The best shape of cluster for the Hubbard model on the square lattice at n = 2/5

Spin-½ electrons move on an infinite two-dimensional lattice. The bond vectors, in the lattice basis, are (1,0), (0,1). Each site has four bonds.

  H = −Σ_bonds t T_ij + Σ_sites U d_i,

with T_ij = Σ_σ (c†_iσ c_jσ + h.c.), n_i = n_i↑ + n_i↓ and d_i = n_i↑ n_i↓. Here t = 1 and U = 8. There are n = 2/5 electrons per site, and e is the ground-state energy per site.

Which of these clusters of four sites gives the highest lower bound on e? Sites are named by position, so 10 is the site at (1,0).
  (a) 01 02 10 11
  (b) 00 01 02 11
  (c) 00 01 10 11

Bounds are rounded outwards (lower ones down, upper ones up). Gaps come from the printed numbers.

Averaging a ground state over the lattice's symmetries keeps its energy and gives equivalent terms equal means. So if a cluster operator h has the same total coefficient, for each type of term, as one cell of H − μ Σ n_i, then e − 0.4μ = ⟨h⟩, which is at least the lowest level λ of h over all sectors of particle number and Sᶻ. Each bound has its own best μ, and a cluster's means refer to a mixture of the lowest states of h with the right density. A cell has two bonds, so with the sites numbered as listed, equal weights are:
cluster | bonds | shape | weight of a bond | of a site
(a) | 12 14 34 | path | 2/3 | 1/4
(b) | 12 23 24 | star | 2/3 | 1/4
(c) | 12 13 24 34 | 4-ring | 1/2 | 1/4

Upper bounds come from trial states. Uncorrelated sites, filled at random so as to minimize just the on-site terms, have energy 0. A Hartree–Fock state in a doubled cell (local spins up to 0.12, hardly any net spin) gives e ≤ −0.8473. Separate strips holding 7/8 of the bonds, in matrix-product states of bond dimension 120, give e ≤ −0.9135. A gap is the distance from a lower bound to −0.9135, relative to the energy 0.9135 gained over the uncorrelated sites.

Each bound is at its best μ. N lists the particle numbers in one optimal mixture, with uncertified probabilities.
cluster | equal weights | optimized weights | gap | N | seconds
(a) | −1.5137 | −1.4364 | 57% | 1 (0.40), 2 (0.60) | <0.1
(b) | −1.5837 | −1.4237 | 56% | 1 (0.40), 2 (0.60) | <0.1
(c) | −1.4256 | −1.4256 | 56% | 1 (0.40), 2 (0.60) | <0.1

Cluster (b) is best after optimization, while with equal weights (c) is best. More bonds do not settle it: (c) has 4, against 3 in (b). Reweighting helps (b) most, by 0.1600.

The weights of (a), at μ = −2.81, round to
  h = −1.11(T_12 + T_34)/2 − 0.89 T_14 + 6.06(d_1 + d_4)/2 + 1.94(d_2 + d_3)/2 + 2.03(n_1 + n_4)/2 + 0.78(n_2 + n_3)/2.
With 0, 1, 2, … electrons the lowest levels are about 0.00, −0.313, −0.312, 0.14, 0.98, 2.63, 4.49, 8.60, 13.62. The proved minimum gives e ≥ −0.3131 − 2.81 × 0.4 = −1.4371. A separate certificate, not shown, has less rounded coefficients, and its own minimum over all particle numbers gives −1.4364.

For (b), at μ = −2.75, h is the sum over rows of the coefficient times the average of the operators.
operators | equal share | mean at equal shares (uncertified) | optimized coefficient, rounded
d_i, total 8:
  d_1, d_3, d_4 | 3/4 | 0.01 | 3.73
  d_2 | 1/4 | 0.06 | 4.27
n_i, total 2.75:
  n_1, n_3, n_4 | 3/4 | 0.31 | 1.35
  n_2 | 1/4 | 0.67 | 1.4
The terms that leave no choice add −2(T_12 + T_23 + T_24)/3.
The levels are about 0.00, −0.324, −0.324, 0.29, 1.19, 2.78, 4.39, 7.52, 13.50. The proved minimum gives e ≥ −0.3238 − 2.75 × 0.4 = −1.4238. A separate certificate with less rounded coefficients gives −1.4237. Equal weights let ⟨n_2⟩ exceed ⟨n_1⟩ by 0.36, and the optimum brings both to about 0.40.

The gap 0.5102 of (b) splits among the terms of H by the difference of their uncertified means:
term | coefficient per site | mean in the bound | in the best trial state | part of the gap
T_ij | −2 | 0.7609 | 0.4884 | 0.545
d_i | 8 | 0.0123 | 0.0079 | −0.035

Two shapes can share H, each adding its own λ. Pairing (b) with (a) or (c) gains nothing at this precision.

Result: −1.4237 ≤ e ≤ −0.9135, a gap of 56%. The lower bound comes from the separate certificate for cluster (b). The best mean-field energy found, −0.8473, is too high by 0.0662 to 0.5764.

With U tripled, the optimized bounds become (a) −1.3582, (b) −1.3257 and (c) −1.3317, so the lead is unchanged.